A two-dimensional donor with Rashba and Dresselhaus couplings, in an in-plane Zeeman field

In effective atomic units, H = ½p² + 0.75σ_xp_y − 1.25σ_yp_x − 0.25σ_x − 1/r, with Pauli matrices σ. The Rashba and Dresselhaus constants are 1 and −0.25, with x along [110]. Enclose E, the lowest level with even parity under x → −x combined with σ_x, in the 2D continuum.

Bounds, including intermediate ones, are rounded outwards (lower ones down, upper ones up), and each ε up to which W ≥ 0 is proved is rounded down. Gaps and percentages come from the printed numbers.

Without the attraction, H₀ has the lowest band ½p² − √((0.75p_y − 0.25)² + (1.25p_x)²). At its minimum the spin makes an angle with the field whose cosine is 0.25, and the energy is E₀ = −1.25²/2 − 0.25²/2 = −0.8125. Below, a label (m, spin) stands for its normalized projection on the mirror sector, so that m = 0 with ↑ has the spinor (|↑⟩ + |↓⟩)/√2.

Absorbing the coupling into a matrix gauge field costs at most (0.5625 + 1.5625)/2, so the diamagnetic inequality gives E ≥ −2 − 1.0625 − 0.25 = −3.3125. Giving 0.305p² to the attraction puts its lowest level in this sector, n = 1/2, at −2/0.61. Then the band of H₀ − 0.305p² starts at −1.25²/0.78 − 0.39·0.25²/2 ≥ −2.016. Together, E ≥ −5.295. From above, the trial function e^(−λr) with n, m, spin = 1/2, 0, ↑ has ⟨H⟩ = 0.5λ² − 2λ − 0.25, and λ = 2 gives E ≤ −2.25.

To prove E ≥ ε, show that H − ε has no negative eigenvalue. For a share t of the kinetic energy, write H − ε = [t(p² + λ²)/2 − 1/r] + W. The bracket is diagonal in the Sturmians, which are Coulomb functions with the common exponent λ and ⟨1/r⟩ = 1. Its entries are tλn − 1, with n = radial nodes + |m| + ½, so only the first few are negative. If W ≥ 0, then W ≥ WP(PWP)⁻¹PW for any projector P (Aronszajn), and with P on a few Sturmians that leaves a finite matrix. For one function φ, with w = ⟨s, Wφ⟩ on each Sturmian s, the determinant changes sign, so that one negative eigenvalue is lifted, if ⟨φ, Wφ⟩ + Σw²/(tλn − 1) < 0. Sturmians left out of a table have w = 0.

Take t = 0.55, λ = 2.5 and ε = −3.48. Then the band of H₀ − 0.275p² starts at −1.25²/0.9 − 0.45·0.25²/2 ≥ −1.75018. That is at least ε + tλ²/2 = −1.76125, so W ≥ 0. For the single Sturmian φ with n, m, spin = 1/2, 0, ↑,
  Wφ = [0.5625/r + 0.355 + 0.75σ_xp_y − 1.25σ_yp_x − 0.25σ_x]φ.
The table has each operator's element between s and φ at λ = 1. By scaling, w is their sum with the weights 0.355/2.5 = 0.142, 0.75, −1.25 and −0.25/2.5 = −0.1, plus 0.5625 for s = φ.
s (n, m, spin) | overlap | σ_xp_y | σ_yp_x | σ_x | w | tλn − 1 | w²/(tλn − 1)
1/2, 0, ↑ | 1/2 | 0 | 0 | 1/2 | 0.58350 | −0.3125 | −1.0895
3/2, 0, ↑ | −1/2 | 0 | 0 | −1/2 | −0.021000 | 1.0625 | 4.15e-4
3/2, 1, ↑ | 0 | √2/4 | √2/4 | 0 | −0.17678 | 1.0625 | 0.029413
3/2, 1, ↓ | 0 | √2/4 | −√2/4 | 0 | 0.70711 | 1.0625 | 0.47059
The last column and ⟨φ, Wφ⟩ = 0.58350 add up to −0.0056 < 0. That lifts the bracket's only negative entry, so E ≥ −3.48.

A mixture φ = Σ c·s does better, at t = 0.5, λ = 2.5 and ε = −3.18. Then the band of H₀ − 0.25p² starts at −1.25²/1 − 0.5·0.25²/2 = −101/64. That covers ε + tλ²/2 = −1.6175. With ⟨X⟩ for ⟨s, Xφ⟩ at λ = 2.5,
  w = ⟨s, Wφ⟩ = 1.25·n·c + 0.055⟨1⟩ + 0.75⟨σ_xp_y⟩ − 1.25⟨σ_yp_x⟩ − 0.25⟨σ_x⟩.
s (n, m, spin) | c | ⟨1⟩ | ⟨σ_xp_y⟩ | ⟨σ_yp_x⟩ | ⟨σ_x⟩ | w | tλn − 1 | w²/(tλn − 1)
1/2, 0, ↑ | 20 | 4.000 | −1.414 | 2.121 | 4.000 | 8.008 | −0.375 | −171.0
3/2, 0, ↑ | 0 | −3.600 | 0 | 0 | −3.600 | 0.7020 | 0.875 | 0.56
3/2, 1, ↑ | 1 | 0.6000 | 7.425 | 7.425 | −3.000 | −1.055 | 0.875 | 1.3
3/2, 1, ↓ | −5 | −3.000 | 7.425 | −7.425 | 0.6000 | 5.160 | 0.875 | 30.43
5/2, 0, ↑ | −1 | −1.0000 | 1.4142 | −2.1213 | −1.0000 | 0.7823 | 2.125 | 0.29
5/2, 1, ↑ | 0 | −0.3464 | 0 | 0 | 1.732 | −0.4521 | 2.125 | 0.096
5/2, 1, ↓ | 0 | 1.732 | 0 | 0 | −0.3464 | 0.1819 | 2.125 | 0.016
5/2, 2, ↑ | 0 | 0 | −4.330 | −4.330 | 0 | 2.165 | 2.125 | 2.206
5/2, 2, ↓ | 0 | 0 | 0.8660 | −0.8660 | 0 | 1.732 | 2.125 | 1.412
7/2, 0, ↑ | 0 | 0.6000 | 0 | 0 | 0.6000 | −0.1170 | 3.375 | 0.0041
7/2, 1, ↑ | 0 | 0 | −0.8660 | −0.8660 | 0 | 0.4330 | 3.375 | 0.056
7/2, 1, ↓ | 0 | 0 | −0.8660 | 0.8660 | 0 | −1.732 | 3.375 | 0.89
Here Σ cw = 132.5 and the last column sums to −133.7. Their total is negative, so E ≥ −3.18.

Now P takes all Sturmians with n ≤ N. The upper bound is Rayleigh–Ritz's in the same shells, with its own λ, and both are checked in interval arithmetic.
N | functions | λ | t | lower | upper | gap/binding | seconds, given λ
1/2 | 1 | 2.6 | 0.53 | −3.47 | −2.25 | 0.52 | 0.009
3/2 | 4 | 2.5 | 0.5 | −3.167 | −3.083 | 0.036 | 0.009
5/2 | 9 | 2.5 | 0.5 | −3.1413 | −3.1323 | 0.0039 | 0.009
9/2 | 25 | 2.5 | 0.499 | −3.138864 | −3.138807 | 2.5e-5 | 0.01
13/2 | 49 | 2.5 | 0.49 | −3.13884948 | −3.13884914 | 1.5e-7 | 0.01
The binding energy obeys 2.32634914 ≤ E₀ − E ≤ 2.32634948, and relative gaps use its lower end. The earlier lower bounds fall short of the best upper one by 7.5% (diamagnetic inequality), 93% (shared kinetic energy), 15% (one-function projection) and 1.8% (mixture).

Perturbation theory from −2 adds −0.25 at first order, and −1.0625 (|m| = 1) at second order. Its total, −3.313, is below the best lower bound by 7.5% of the binding energy.

Keeping only the lowest angular momenta, at N = 9/2 and the same λ, with t searched afresh:
max abs(m) | its weight in ψ at N = 13/2 (uncertified) | lower | upper
0 | 0.8118 | −3.46 | −2.24
1 | 0.1818 | −3.151 | −3.116
2 | 0.0057 | −3.13975 | −3.1360
3 | 6.3e-4 | −3.138887 | −3.138750

At N = 9/2 and λ = 2.5, a small t leaves more Sturmians with tλn < 1, and a large t makes W ≥ 0 fail sooner:
t | 1/(tλ) | W ≥ 0 is proved up to ε = | lower
0.05 | 8.00 | −1.009 | none found
0.1 | 4.00 | −1.209 | −3.1400
0.3 | 1.33 | −2.076 | −3.138932
0.499 | 0.802 | −3.135 | −3.138864
0.74 | 0.541 | −5.326 | −5.33

The best Ritz function's moments (uncertified), with the first trial's in brackets, are ⟨1/r⟩ ≈ 4.20 (4.00), ⟨r⟩ ≈ 0.465 (0.500), ⟨σ_xp_y⟩ ≈ −0.540 (0), ⟨σ_yp_x⟩ ≈ 1.04 (0) and ⟨σ_x⟩ ≈ 0.734 (1.00).

Other levels, bounded the same way:
sector | level | lower | upper | level − E ≥ | ≤
odd mirror parity | 1 | −2.8061 | −2.8059 | 0.3327 | 0.3330

Varying the Zeeman field:
Zeeman field | E₀ | binding at least | at most
0 | −0.78125 | 2.1817 | 2.1819
0.125 | −0.7890625 | 2.2598 | 2.2600
0.25 | −0.8125 | 2.3263 | 2.3264
0.5 | −0.90625 | 2.4223 | 2.4224
1 | −41/32 | 2.4562 | 2.4563